A ground-state mean from energy bounds: the transverse-field Ising model on an infinite decorated chain of three sites per cell

Each site has a spin ½ with Pauli matrices X, Y, Z, and a string is a product of these. H is the sum of h over all shifts of the site numbers by multiples of 3. Its ground-state energy is e₀ for each copy of h. Enclose ⟨O⟩ in any ground state that those shifts leave unchanged, for
  (a) h = −2Z₁Z₂ − 2Z₁Z₃ − 2Z₂Z₃ − 3Z₂Z₄ − 3Z₃Z₅ − 3X₁ − 2X₂ − 2X₃
    O = X₁ + X₂ + X₃
  (b) h = −3Z₁Z₂ − 2Z₁Z₃ − 2Z₂Z₃ − 3Z₂Z₄ − 3Z₃Z₅ − X₁ − X₂ − X₃
    O = X₂

Bounds are rounded outwards (lower ones down, upper ones up). Percentages come from the rounded numbers as printed.

(a) For an upper bound, take these blocks side by side (unnormalized, with Z = 1 on ↑), repeated every three sites:
  5|↑⟩ + |↓⟩ on site 1, with ⟨X₁⟩ = 5/13, ⟨Z₁⟩ = 12/13
  7|↑↑⟩ + |↑↓⟩ + |↓↑⟩ on sites 2 and 3, with ⟨X₂⟩ = ⟨X₃⟩ = 14/51, ⟨Z₂⟩ = ⟨Z₃⟩ = 49/51, ⟨Z₂Z₃⟩ = 47/51
A term's mean is the product of its parts' means in the blocks. This gives ⟨h⟩ = −2·(12/13)·(49/51) − 2·(12/13)·(49/51) − 2·(47/51) − 3·(49/51)·(12/13) − 3·(49/51)·(49/51) − 3·(5/13) − 2·(14/51) − 2·(14/51) ≤ −13.0724.

From here on, consider only states that H's shifts leave unchanged, so that a string and its shifts have the same mean. If K = h + λO has ⟨K⟩ ≥ L in every such state, then in a ground state λ⟨O⟩ is at least L minus the trial energy.

For λ = 3/2, K = −2Z₁Z₂ − 2Z₁Z₃ − 2Z₂Z₃ − 3Z₂Z₄ − 3Z₃Z₅ − (3/2)X₁ − (1/2)X₂ − (1/2)X₃. On any set of mutually anticommuting strings P, Σ⟨P⟩² ≤ 1, because the operator Σ⟨P⟩P has the mean Σ⟨P⟩² and squares to that same number. These inequalities can be added with weights. The weighted sets
  4 × {Z₁Z₂, X₁}
  4 × {Z₁Z₃, X₁}
  4 × {Z₂Z₃, X₂}
  6 × {Z₂Z₄, X₄}
  5 × {Z₃Z₅, X₃}
  1 × {Z₃Z₅, X₅}
add up to 4⟨Z₁Z₂⟩² + 4⟨Z₁Z₃⟩² + 4⟨Z₂Z₃⟩² + 6⟨Z₂Z₄⟩² + 6⟨Z₃Z₅⟩² + 14⟨X₁⟩² + 5⟨X₂⟩² + 5⟨X₃⟩² ≤ 24. By Cauchy–Schwarz, with each squared coupling divided by its coefficient in that sum,
  ⟨K⟩² ≤ 24·(4/4 + 4/4 + 4/4 + 9/6 + 9/6 + (9/4)/14 + (1/4)/5 + (1/4)/5) = 5259/35,
so ⟨O⟩ ≥ (−√(5259/35) + 13.0724)/(3/2) ≥ 0.542.

For λ = −3, K = −2Z₁Z₂ − 2Z₁Z₃ − 2Z₂Z₃ − 3Z₂Z₄ − 3Z₃Z₅ − 6X₁ − 5X₂ − 5X₃. The weighted sets
  3 × {Z₁Z₂, X₁}
  3 × {Z₁Z₃, X₁}
  2 × {Z₂Z₃, X₂}
  1 × {Z₂Z₃, X₃}
  4 × {Z₂Z₄, X₂}
  1 × {Z₂Z₄, X₄}
  5 × {Z₃Z₅, X₃}
add up to 3⟨Z₁Z₂⟩² + 3⟨Z₁Z₃⟩² + 3⟨Z₂Z₃⟩² + 5⟨Z₂Z₄⟩² + 5⟨Z₃Z₅⟩² + 7⟨X₁⟩² + 6⟨X₂⟩² + 6⟨X₃⟩² ≤ 19. By Cauchy–Schwarz,
  ⟨K⟩² ≤ 19·(4/3 + 4/3 + 4/3 + 9/5 + 9/5 + 36/7 + 25/6 + 25/6) = 42047/105,
so ⟨O⟩ ≤ (√(42047/105) − 13.0724)/3 ≤ 2.313.

Hence 0.542 ≤ ⟨O⟩ ≤ 2.313, which is 30% of [−3, 3]. Numerically (uncertified, on a ring of 12 sites) ⟨O⟩ ≈ 0.913.

(b) For an upper bound, take the uniform mixture with Z₁Z₂ = Z₁Z₃ = Z₂Z₄ = 1, repeated every three sites. Only products of the fixed strings have nonzero means, so ⟨Z₂Z₃⟩ = ⟨Z₃Z₅⟩ = 1, ⟨X₁⟩ = ⟨X₂⟩ = ⟨X₃⟩ = 0. This gives ⟨h⟩ = −3 − 2 − 2 − 3 − 3 = −13.

For λ = 1, K = −3Z₁Z₂ − 2Z₁Z₃ − 2Z₂Z₃ − 3Z₂Z₄ − 3Z₃Z₅ − X₁ − X₃. The weighted sets
  3 × {Z₁Z₂, X₁}
  1 × {Z₁Z₃, X₁}
  1 × {Z₁Z₃, X₃}
  2 × {Z₂Z₃, X₃}
  3 × {Z₂Z₄, X₄}
  3 × {Z₃Z₅, X₃}
add up to 3⟨Z₁Z₂⟩² + 2⟨Z₁Z₃⟩² + 2⟨Z₂Z₃⟩² + 3⟨Z₂Z₄⟩² + 3⟨Z₃Z₅⟩² + 7⟨X₁⟩² + 6⟨X₃⟩² ≤ 13. By Cauchy–Schwarz,
  ⟨K⟩² ≤ 13·(9/3 + 4/2 + 4/2 + 9/3 + 9/3 + 1/7 + 1/6) = 7267/42,
so ⟨O⟩ ≥ (−√(7267/42) + 13) ≥ −0.154.

For λ = −3, K = −3Z₁Z₂ − 2Z₁Z₃ − 2Z₂Z₃ − 3Z₂Z₄ − 3Z₃Z₅ − X₁ − 4X₂ − X₃. The weighted sets
  3 × {Z₁Z₂, X₂}
  2 × {Z₁Z₃, X₁}
  2 × {Z₂Z₃, X₂}
  3 × {Z₂Z₄, X₂}
  2 × {Z₃Z₅, X₃}
  1 × {Z₃Z₅, X₅}
add up to 3⟨Z₁Z₂⟩² + 2⟨Z₁Z₃⟩² + 2⟨Z₂Z₃⟩² + 3⟨Z₂Z₄⟩² + 3⟨Z₃Z₅⟩² + 2⟨X₁⟩² + 9⟨X₂⟩² + 2⟨X₃⟩² ≤ 13. By Cauchy–Schwarz,
  ⟨K⟩² ≤ 13·(9/3 + 4/2 + 4/2 + 9/3 + 9/3 + 1/2 + 16/9 + 1/2) = 1846/9,
so ⟨O⟩ ≤ (√(1846/9) − 13)/3 ≤ 0.441.

Hence −0.154 ≤ ⟨O⟩ ≤ 0.441, which is 30% of [−1, 1]. Numerically ⟨O⟩ ≈ 0.092.